Stability against breakup of a biexciton with hole masses 3 and 2 and electron masses 5 and 1

Four point charges move in continuous three-dimensional space, with H = Σ pᵢ²/2mᵢ + Σᵢ<ⱼ qᵢqⱼ/rᵢⱼ and ħ = 1. Particles 1 to 4 have charges −1, +1, +1, −1 and masses 5, 3, 2, 1. E is the bottom of the spectrum, at zero total momentum. Labels such as 12 name groups of particles. Is there a bound state, and by how much?

All bounds are rounded outwards (lower ones down, upper ones up). Percentages come from the printed numbers and, except the first trial function's, are rounded down.

By the HVZ theorem the continuum starts at the lowest breakup into two fragments. A trial energy proves binding only against lower bounds on those. A fragment with no attraction counts as 0, and a pair with attraction −g/r and ν = 1/mᵢ + 1/mⱼ has −g²/(2ν). Triples are bounded below by a verified local energy (Barta) or by their pairs. Upper bounds come from Gaussians or from their own breakups. Rounded outwards:
12: g = 1, ν = 8/15, energy −0.9375
13: g = 1, ν = 0.7, energy [−0.7142858, −0.7142857]
24: g = 1, ν = 4/3, energy −0.375
34: g = 1, ν = 1.5, energy [−0.3333334, −0.3333333]
123: [−0.9391900, −0.9375000], not shown to be below its pair 12
124: [−0.9390100, −0.9375000], not shown to be below its pair 12
134: [−0.7155100, −0.7142857], not shown to be below its pair 13
234: [−0.3838600, −0.3813438], at least 1.6% below its pair 24

The breakups are:
fragments | their charges | energy
12 + 34 | 0, 0 | [−1.2708334, −1.2708333]
13 + 24 | 0, 0 | [−1.0892858, −1.0892857]
124 + 3 | −1, +1 | [−0.9390100, −0.9375000]
123 + 4 | +1, −1 | [−0.9391900, −0.9375000]
134 + 2 | −1, +1 | [−0.7155100, −0.7142857]
234 + 1 | +1, −1 | [−0.3838600, −0.3813438]
14 + 23 | −2, +2 | 0
The lowest is 12 + 34.

A first trial function is exp(−Σ aᵢⱼrᵢⱼ²), with a₁₂ = 0.99, a₁₃ = 0.0039, a₂₄ = 0.0011, a₃₄ = 0.12 and the rest zero. Its kinetic energy is (3/2)Σaν ≈ (3/2)(0.99 × 8/15 + 0.0039 × 0.7 + 0.0011 × 4/3 + 0.12 × 1.5) ≈ 1.068. Each ⟨1/r⟩ is √(8/(πΩ)), where Ω is the pair's resistance in a network of conductances aᵢⱼ: Ω₁₂ = 1.009, Ω₁₃ = 200.4, Ω₁₄ = 205.1, Ω₂₃ = 201.0, Ω₂₄ = 205.6, Ω₃₄ = 8.274. The potential energy is −1.589 − 0.1127 + 0.1114 + 0.1126 − 0.1113 − 0.5548 ≈ −2.144. The total, about −1.076, is 15% short of −1.2708334.

Sums of such Gaussians, with every aᵢⱼ locally optimized as a random search adds terms, under a growing cap on their widths, give in ball arithmetic the upper bounds U. Margins are relative, and rounded down.
Gaussians | U | margin below −1.2708334 | seconds
1 | −1.07484 | −15.5% | 0.07
3 | −1.22835 | −3.35% | 0.3
8 | −1.26560 | −0.412% | 0.7
20 | −1.2698537 | −0.0771% | 1.7
60 | −1.2706811 | −0.0120% | 3.3
200 | −1.2708333 | −7.87×10⁻⁶% | 12
With one Gaussian, this search didn't improve on the function above.

As rounded, the best U only reaches the fragments' upper bound, with ⟨r₂₄⟩ = 58 in the last trial state. So no binding shows at this precision, though these bounds don't exclude it. A separate splitting of H into triples gives E ≥ −1.3903, so the binding energy is at most 0.120.